The order of the low levels of Li₄¹⁰⁺ (line with spacings R, 2R/3 and R, R = 0.8 bohr)

Two electrons move in the continuum around fixed nuclei: Li(1), Li(2), Li(3) and Li(4) lie on a line in that order, with spacings R, 2R/3 and R, where R = 0.8. In atomic units Ĥ = h₁ + h₂ + 1/r₁₂, with h = −∇²/2 − 3/r_Li(1) − 3/r_Li(2) − 3/r_Li(3) − 3/r_Li(4). Energies omit the nuclear repulsion, 9/0.5333 + 2·9/0.8 + 2·9/1.3333 + 9/2.1333 ≈ 57.1. The point group is D∞h, of whose rotations about the z axis only multiples of 45° are used to sort the states. Levels are numbered 1¹Σg⁺, 2¹Σg⁺, … in each sector. How much of their order can be proved?

Bounds are rounded outwards (lower ones down, upper ones up). Gaps come from the printed numbers.

The states of h below −5 are counted by the eigenvalues above 1 of its Birman–Schwinger kernel. Expanding that in 1540 Sturmians, with a bound on the rest, shows that eigenvalue number 16 is at most 0.959, so there are only 15: 4×σg + 3×σu + 2×πu + πg + δg. Gaussian orbitals |i⟩ approximate those, and 2×πu + 2×σu + πg + 2×σg + δg more allow for correlation. Bounds on their residuals prove h ≥ Σ eᵢ|i⟩⟨i| − 5(1 − P), where P projects on all 27. These are the main ones used below, with their radius about the centre of charge, their mean inverse distance from each kind of centre (which shows where they sit) and their e:

orbital | √⟨r²⟩ | ⟨1/r_Li(1)⟩ | ⟨1/r_Li(2)⟩ | e
1σg | 0.491 | 1.01 | 2.84 | −16.816
1σu | 0.870 | 1.51 | 1.72 | −13.082
2σg | 1.09 | 1.87 | 1.21 | −11.214
1πu | 0.887 | 0.85 | 1.38 | −8.946
2σu | 1.1 | 1.52 | 1.76 | −8.837
3σg | 1.2 | 0.78 | 1.10 | −7.129
1πg | 1.2 | 0.91 | 0.98 | −6.800

Without repulsion a configuration has its bare energy, the sum of its e. A state with an electron outside P is only known to lie above −16.816 − 5 = −21.816, a ceiling on every bound from these orbitals. Bazley's projection restores part of the repulsion: by Cauchy–Schwarz, 1/r₁₂ is at least the operator that is (Q r₁₂ Q)⁻¹ on a set Q of configurations and 0 elsewhere, so that replacement lowers every level. Here Q holds all 729 products, and the true Ĥ in the same space gives upper bounds (25 s). Each gap is relative to the level's distance below the one-electron ion at −16.813.

level | leading configuration (uncertified) | its bare energy | lower | upper | gap
1¹Σg⁺ | (1σg)² 98% | −16.816 − 16.816 = −33.632 | −31.749 | −31.605 | 0.97%
1³Σu⁺ | 1σg 1σu over 99% | −16.816 − 13.082 = −29.898 | −28.831 | −28.805 | 0.22%
1¹Σu⁺ | 1σg 1σu 97% | −16.816 − 13.082 = −29.898 | −28.387 | −28.288 | 0.86%
1³Σg⁺ | 1σg 2σg over 99% | −16.816 − 11.214 = −28.030 | −27.077 | −27.047 | 0.29%
2¹Σg⁺ | 1σg 2σg 96% | −16.816 − 11.214 = −28.030 | −26.909 | −26.813 | 0.96%
3¹Σg⁺ | (1σu)² 95% | −13.082 − 13.082 = −26.164 | −24.945 | −24.839 | 1.3%
1³Πu | 1σg 1πu 99% | −16.816 − 8.946 = −25.762 | −24.639 | −24.613 | 0.33%
2³Σu⁺ | 1σg 2σu 99% | −16.816 − 8.837 = −25.653 | −24.566 | −24.512 | 0.70%
1¹Πu | 1σg 1πu 98% | −16.816 − 8.946 = −25.762 | −24.445 | −24.375 | 0.93%
2¹Σu⁺ | 1σg 2σu 92% | −16.816 − 8.837 = −25.653 | −24.273 | −24.094 | 2.5%
3³Σu⁺ | 1σu 2σg 99% | −13.082 − 11.214 = −24.296 | −23.537 | −23.505 | 0.48%
2³Σg⁺ | 1σg 3σg over 99% | −16.816 − 7.129 = −23.945 | −23.044 | −23.015 | 0.47%
4¹Σg⁺ | 1σg 3σg 98% | −16.816 − 7.129 = −23.945 | −22.971 | −22.906 | 1.1%
3¹Σu⁺ | 1σu 2σg 93% | −13.082 − 11.214 = −24.296 | −22.844 | −22.643 | 3.4%
1³Πg | 1σg 1πg 99% | −16.816 − 6.800 = −23.616 | −22.740 | −22.704 | 0.61%
1¹Πg | 1σg 1πg 98% | −16.816 − 6.800 = −23.616 | −22.726 | −22.683 | 0.73%

The same calculation puts every other level at −21.816 or above, so exactly 7·1 + 2·2 + 5·3 + 2·6 = 38 states lie lower, counting each level's spin and spatial degeneracy. The proved order is 1¹Σg⁺ < 1³Σu⁺ < 1¹Σu⁺ < 1³Σg⁺ < 2¹Σg⁺ < 3¹Σg⁺ < 1³Πu < 2³Σu⁺ < 1¹Πu < 2¹Σu⁺ < 3³Σu⁺ < 2³Σg⁺ < 4¹Σg⁺ < {3¹Σu⁺, 1³Πg, 1¹Πg}, with overlapping enclosures in braces. Repulsion puts 4¹Σg⁺ below 3¹Σu⁺, although 1σg 3σg starts 0.351 above 1σu 2σg.

Separate Temple–Lehmann bounds with correlated Gaussians narrow 1¹Σg⁺ to [−31.6144047, −31.6143770], 1³Σu⁺ to [−28.8074102, −28.8073444], 1¹Σu⁺ to [−28.2961499, −28.2960592], 2¹Σg⁺ to [−26.82216, −26.82196] and 3¹Σg⁺ to [−24.85082, −24.85037].

Where one configuration makes up at least half of both a triplet and a singlet of the same symmetry, the best of these enclosures test Hund's rule. The means are those of the pure configuration in each spin:

configuration | levels | ⟨r₁₂⟩ | ⟨1/r₁₂⟩ | singlet − triplet | lower level
1σg 1σu | 1³Σu⁺, 1¹Σu⁺ | 1.05, 0.781 | 1.11, 1.75 | [0.5111945, 0.5113510] | triplet
1σg 2σg | 1³Σg⁺, 2¹Σg⁺ | 1.14, 1.10 | 0.989, 1.25 | [0.22484, 0.25504] | triplet
1σg 1πu | 1³Πu, 1¹Πu | 0.995, 0.881 | 1.18, 1.47 | [0.168, 0.264] | triplet
1σg 2σu | 2³Σu⁺, 2¹Σu⁺ | 1.07, 1.02 | 1.14, 1.60 | [0.239, 0.472] | triplet
1σu 2σg | 3³Σu⁺, 3¹Σu⁺ | 1.60, 0.868 | 0.791, 1.68 | [0.661, 0.894] | triplet
1σg 3σg | 2³Σg⁺, 4¹Σg⁺ | 1.22, 1.20 | 0.943, 1.08 | [0.044, 0.138] | triplet
1σg 1πg | 1³Πg, 1¹Πg | 1.25, 1.24 | 0.931, 0.987 | [−0.022, 0.057] | undecided